Certifying the spin gap of a C₉H₇ anion with one square and one pentagon in the Pariser–Parr–Pople model

The neutral parent is C₉H₇, with the SMILES [CH]1C=CC(C2=CC=C2)=C1. Its nine carbons, numbered in that order, have one π orbital each, and the 10 bonds are 1–2–…–8, 1–9, 4–9 and 5–8. The Hamiltonian is H = −t Σ hᵢⱼ + U Σ nᵢ↑nᵢ↓ + Σ Vᵢⱼ(nᵢ − 1)(nⱼ − 1), where hᵢⱼ = Σσ (c†ᵢσ cⱼσ + h.c.) hops along a bond. Here t = 2.4 eV and U = 8 eV. The geometry is idealized as flat, with bonds of 1.4 Å, regular rings and radial bonds from the rings; 3–4–5–6 is trans. The last sum has each pair of atoms once. At r Å apart, Vᵢⱼ is the screened form U/(2√(1 + 0.6117r²)) rounded to 0.01 eV, which at the shortest distances gives 2.70 eV at 1.40 Å, 2.17 eV at 1.98 Å and 1.97 eV at 2.265 Å.

For 10 π electrons in this finite lattice model, E(S) is the lowest energy with total spin S. Which spin lies lowest, and by how much?

Bounds are rounded outwards (lower ones down, upper ones up). Gaps and percentages come from the rounded numbers.

The Hückel levels are −5.575, −4.417, −1.955, −1.483, 0, 0.392, 3.728, 3.883 and 5.426 eV, so 10 free electrons close a shell below a gap of 0.392 eV. Atom by atom, the frontier orbitals are (0, 0, 0, 0, 0, 0.71, 0, −0.71, 0) at 0 eV and (0.24, 0.24, −0.28, −0.19, 0.58, 0.05, −0.59, 0.05, −0.28) at 0.392 eV. The table has the first four of the five possible spins.

S | multiplets | free electrons | E(S) ≤ (Lanczos vector)
0 | 5,292 | −26.86 | −11.724
1 | 7,560 | −26.47 | −11.413
2 | 2,700 | −21.26 | −7.629
3 | 315 | −15.42 | −3.998

The trial states suggest Δ = E(1) − E(0) ≈ 0.311 eV, but a positive lower bound on Δ needs a lower bound on E(1) above −11.724 eV. We minimize ⟨H⟩ over moments for which ⟨A†B⟩ is a positive semidefinite matrix, and verify the dual solution in interval arithmetic. The sector enters as ⟨A†Z⟩ = 0 for Z = Σnᵢ − 10 and the total Sᶻ − S and S⁺, which annihilate a multiplet's top state. Moments are averaged over the symmetry (1↔2, 3↔9, 6↔8). Rung 0 draws A and B from 1, cᵢσ, nᵢ, nᵢ↑nᵢ↓, cᵢ↑cᵢ↓ and the spins Sᵢ, and each later rung adds a family, all together with adjoints, spin-rotated images and i ↔ j.

rung | added | moments | seconds | E(0) ≥ | E(1) ≥ | Δ ≥ | Δ ≤
0 | – | 156 and 282 | 0.4 | −19.135 | −18.983 | −7.259 | 7.722
1 | nᵢ↓cᵢ↑ on the 9 atoms | 216 and 402 | 0.5 | −14.306 | −13.486 | −1.762 | 2.893
2 | c†c and cc on all 36 pairs (the D, Q and G conditions) | 1131 and 2844 | 72 | −12.128 | −11.663 | 0.061 | 0.715
3 | Sᶻᵢcⱼ↑ + S⁻ᵢcⱼ↓ on the 10 bonds | 1288 and 3158 | 79 | −12.082 | −11.645 | 0.079 | 0.669
4 | nᵢcⱼ↑ on the 10 bonds | 1585 and 3766 | 91 | −12.034 | −11.622 | 0.102 | 0.621

Rung 2 is the first to prove Δ > 0, and the last bracket is 167% as wide as the expected gap. For the other spins, rung 1 without the condition on S⁺ gives E(S) ≥ −10.302 eV for all S ≥ 2. So the ground state is a singlet, and these bounds put every other spin at least 0.102 eV higher. The differences of each rung's two lower bounds, 0.820, 0.465, 0.437 and 0.412 eV from rung 1 on, are only estimates. At rung 1, a rotation-invariant mixture with only ⟨S²⟩ ≥ 2 has 216 moments and gives E(1) ≥ −14.306 eV, a loss of 0.820 eV. Keeping Sᶻ = 1 but dropping the condition on S⁺ gives −13.486 eV, with no loss at these digits.

Some uncertified moments at rung 4, beside the symmetry-averaged trial states', are:

moment | S = 0, optimum | S = 0, trial | S = 1, optimum | S = 1, trial
⟨Sᶻ₁⟩ | 0.000 | 0.000 | 0.026 | 0.021
⟨Sᶻ₃⟩ | 0.000 | 0.000 | 0.036 | 0.031
⟨Sᶻ₄⟩ | 0.000 | 0.000 | 0.016 | 0.012
⟨Sᶻ₅⟩ | 0.000 | 0.000 | 0.165 | 0.179
⟨Sᶻ₆⟩ | 0.000 | 0.000 | 0.256 | 0.259
⟨Sᶻ₇⟩ | 0.000 | 0.000 | 0.185 | 0.188
⟨h₁₂⟩ | 1.128 | 1.161 | 1.127 | 1.134
⟨h₁₉⟩ | 1.273 | 1.293 | 1.284 | 1.312
⟨h₃₄⟩ | 1.053 | 1.095 | 1.044 | 1.062
⟨h₄₅⟩ | 0.889 | 0.831 | 0.921 | 0.904
⟨h₅₆⟩ | 0.842 | 0.853 | 0.836 | 0.838
⟨h₆₇⟩ | 0.960 | 0.954 | 0.965 | 0.983
electrons per orbital at −1.955 | 1.907 | 1.942 | 1.928 | 1.950
electrons per orbital at −1.483 | 1.899 | 1.946 | 1.908 | 1.941
electrons per orbital at 0.000 | 1.055 | 1.000 | 1.009 | 1.000
electrons per orbital at 0.392 | 0.986 | 1.010 | 1.012 | 1.004

For the plain Hubbard model on the same graph, in units of t, the first rungs give these lower bounds on Δ.

model | E(0) ≤ | E(1) ≤ | difference | rung 1 | rung 2
Hubbard, U = 1t | −8.583 | −8.550 | 0.033 | −0.069 | 0.018
Hubbard, U = 2t | −6.418 | −6.312 | 0.106 | −0.249 | 0.041
Hubbard, U = 4t | −2.745 | −2.506 | 0.239 | −0.690 | −0.047